Which solvable potential comes closest to a sum of two powers?

In the continuum in three dimensions, H = −∇² + V(r) (ħ = 1, mass ½), with V(r) = r² + √r. With n radial nodes, bound the levels (n = 0, ℓ = 0), (n = 0, ℓ = 1), (n = 0, ℓ = 2) and (n = 1, ℓ = 1) by pointwise comparison with solvable potentials. Errors, in brackets, are relative to the kinetic energy.

Bounds are rounded outwards (lower ones down, upper ones up); bounds on U − W may have an extra margin. Errors and the gap come from the printed numbers.

Let U be V plus the centrifugal term. If U − W ≥ c everywhere, min–max puts each level above c plus W's level, and U − W ≤ c puts it below. Each c is proved in interval arithmetic, for rounded parameters. Only some of the forms tried are listed. On each side the last is the best, leaving aside any that barely improves on a simpler one. Errors are measured from the middle of the node count's interval.

For n = 0, ℓ = 0, U = r² + √r, and a validated node count gives 4.0253 < E < 4.0254, with a kinetic energy near 1.63.
- The oscillator form, W = s(s − 1)/r² + b²r², has the level b(4n + 2s + 1). With s = 1 and b = 1: W = r² and U − W ≥ −0.007, tightest at r = 0. Adding 1·3 ≈ 3.000 gives E ≥ 2.99 (64%).
- Pseudoharmonic, with s = 0.91 and b = 1: W = −0.0819/r² + r² and U − W ≥ 0.999, tightest at r ≈ 0.64. Adding 1·2.82 ≈ 2.820 gives E ≥ 3.81 (13%).
- The Pöschl–Teller form, W = α²s(s − 1)/sinh²(αr) − α²b(b + 1) sech²(αr), has the level −α²(b − s − 2n)² if b > s + 2n. With α = 0.23, s = 0.97 and b = 21.2: W = −0.00153939/sinh²(0.23r) − 24.896856 sech²(0.23r) and U − W ≥ 25.6407, tightest at r ≈ 0.54 and 1.5. Adding −(0.23·20.23)² ≈ −21.6495 gives E ≥ 3.991 (2.1%).
- Oscillator, with s = 1 and b = 1.09: W = 1.1881r² and U − W ≤ 0.8247, tightest at r ≈ 1.2. Adding 1.09·3 ≈ 3.2700 gives E ≤ 4.095 (4.3%).
- From above, the search found no gain from moving s away from 1 in the oscillator form.
The gap is 6.4%. This is how far the two best curves lie from U:
r | 0.29 | 0.6 | 1 | 1.6 | 2.1
probability inside r | 2% | 15% | 47% | 86% | 98%
Pöschl–Teller, below | 0.114 | 0.003 | 0.013 | 0.003 | 0.110
oscillator, above | 0.302 | 0.118 | 0.013 | 0.041 | 0.205

For n = 0, ℓ = 1, U = r² + √r + 2/r², and a validated node count gives 6.2004 < E < 6.2005, with a kinetic energy near 2.65.
- Pseudoharmonic, with s = 1.87 and b = 1: W = 1.6269/r² + r² and U − W ≥ 1.354, tightest at r ≈ 1.2. Adding 1·4.74 ≈ 4.740 gives E ≥ 6.09 (4.2%).
- Pöschl–Teller, with α = 0.13, s = 1.97 and b = 63.8: W = 0.03229421/sinh²(0.13r) − 69.868656 sech²(0.13r) and U − W ≥ 70.7972, tightest at r ≈ 1.9. Adding −(0.13·61.83)² ≈ −64.6078 gives E ≥ 6.189 (0.43%).
- Oscillator, with s = 2 and b = 1.06: W = 2/r² + 1.1236r² and U − W ≤ 0.9485, tightest at r ≈ 1.6. Adding 1.06·5 ≈ 5.3000 gives E ≤ 6.249 (1.8%).

For n = 0, ℓ = 2, U = r² + √r + 6/r², and a validated node count gives 8.3227 < E < 8.3228, with a kinetic energy near 3.67.
- Pseudoharmonic, with s = 2.85 and b = 1: W = 5.2725/r² + r² and U − W ≥ 1.5477, tightest at r ≈ 1.5. Adding 1·6.7 ≈ 6.7000 gives E ≥ 8.247 (2.1%).
- Pöschl–Teller, with α = 0.088, s = 2.96 and b = 136: W = 0.0449275904/sinh²(0.088r) − 144.286208 sech²(0.088r) and U − W ≥ 145.3767, tightest at r ≈ 1.3. Adding −(0.088·133.04)² ≈ −137.0660 gives E ≥ 8.310 (0.35%).
- Oscillator, with s = 3 and b = 1.05: W = 6/r² + 1.1025r² and U − W ≤ 1.0096, tightest at r ≈ 1.8. Adding 1.05·7 ≈ 7.3500 gives E ≤ 8.360 (1.0%).

For n = 1, ℓ = 1, U = r² + √r + 2/r², and a validated node count gives 10.3547 < E < 10.3548, with a kinetic energy near 4.67.
- Pseudoharmonic, with s = 1.87 and b = 1: W = 1.6269/r² + r² and U − W ≥ 1.354, tightest at r ≈ 1.2. Adding 1·8.74 ≈ 8.740 gives E ≥ 10.09 (5.7%).
- Pöschl–Teller, with α = 0.096, s = 1.98 and b = 116: W = 0.0178827264/sinh²(0.096r) − 125.079552 sech²(0.096r) and U − W ≥ 125.9695, tightest at r ≈ 0.65. Adding −(0.096·112.02)² ≈ −115.6468 gives E ≥ 10.322 (0.70%).
- Oscillator, with s = 2 and b = 1.04: W = 2/r² + 1.0816r² and U − W ≤ 1.0893, tightest at r ≈ 2.1. Adding 1.04·9 ≈ 9.3600 gives E ≤ 10.450 (2.0%).

By these comparisons, the step from (n = 0, ℓ = 2) up to (n = 1, ℓ = 1) is between 1.96 and 2.14, which proves their order.